A Delsarte–Yudin test of the tensor product of simplices with 3 and 3 vertices as a ground state of −r on S³

N = 9 classical particles lie on the unit sphere in ℝ⁴, and r is the chord between two. The energy E sums −r over all 36 pairs, and E₀ is its minimum. The candidate is the tensor products of unit vectors to the vertices of regular simplices of 3 and 3 points.

Bounds are rounded outwards (lower ones down, upper ones up) after allowing for numerical error, which can move even a round value. Unlike other decimals, differences from a bound (also as percentages) use its printed value, and shares of the slack are rounded so that they add up.

Inner products multiply. Changing a factor contributes −1/2 and −1/2 respectively, in 2 and 2 ways.

With t = x·y = 1 − r²/2, a pair has f(t) = −(2 − 2t)^(1/2). The zonal polynomials of S³ are P₁ = t, P₂ = (4t² − 1)/3, P₃ = 2t³ − t, P₄ = (16t⁴ − 12t² + 1)/5, … Decimals are calculated from unrounded values, and then rounded.
t | partners n | f | P₂ | P₃ | P₄
−1/2 | 4 | −1.732051 | 0 | 1/4 | −1/5
1/4 | 4 | −1.224745 | −1/4 | −7/32 | 1/16
So E/N = ½ Σ n f = −5.91359. The candidate's structure factors S_k = 1 + Σ n P_k are S₁ = 0, S₂ = 0, S₃ = 9/8, S₄ = 9/20, so it's a 2-design. Any configuration's S_k are sums of squares, and for h = Σ c_k P_k,
2E/N = 9c₀ − h(1) + Σ n (f − h) + Σ_(k≥1) c_k S_k.
A bound needs h ≤ f and c₁, c₂, … ≥ 0.

Interpolating f at its own −1/2, −1/2, 1/4, 1/4 gives Newton coefficients −1.732051, 0.5773503, 0.1320769, 0.07294404, and h = −1.368219 + 0.7458991 P₁ + 0.1400887 P₂ + 0.03647202 P₃. It proves E₀/N ≥ −5.9342, and misses the candidate by (c₃S₃)/2 ≈ 0.021.

In an ideal 3-design, the 8 partners would have Σt = −1, Σt² = 5/4, Σt³ = −1. Gauss quadrature puts them at the roots of 16t² + 12t − 1, that is at −0.8257, 0.0757, with weights 1.78, 6.22. Let h touch f nearby. The divided differences of f at −2/3, −2/3, 0, 0 are
order 0: −1.825742, −1.825742, −1.414214, −1.414214
order 1: 0.5477226, 0.6172924, 0.7071068
order 2: 0.1043548, 0.1347215
order 3: 0.04555001
Newton's products expand as
t + 2/3 = 2/3 + P₁
(t + 2/3)² = 25/36 + (4/3) P₁ + (3/4) P₂
(t + 2/3)²t = 1/3 + (17/18) P₁ + P₂ + (1/2) P₃
So h = −1.372942 + 0.7298818 P₁ + 0.1238161 P₂ + 0.02277501 P₃. The slack f − h = (t + 2/3)²t² f⁽⁴⁾(ξ)/24 is nonnegative, like every derivative of f. Hence E₀/N ≥ (9c₀ − h(1))/2 ≈ (9 × (−1.372942) − (−0.496469))/2, and
−5.9301 ≤ E₀/N ≤ −5.9135.

These bounds differ by 0.0166, which is 3.5% of the 0.481 saved over random positions. Of the slack, 1.7% comes from t = −1/2, 20.2% from t = 1/4 and 78.1% from S₃. The candidate is not a ground state: numerical descent reaches a verified E/N ≤ −5.9256, which is below the candidate's E/N by 0.0120, or 72% of the gap. So −5.9301 ≤ E₀/N ≤ −5.9256.

Lower degrees give −6.001 (degree 1, contacts at −0.125) and −5.935 (degree 2, contacts at −1, 0.036).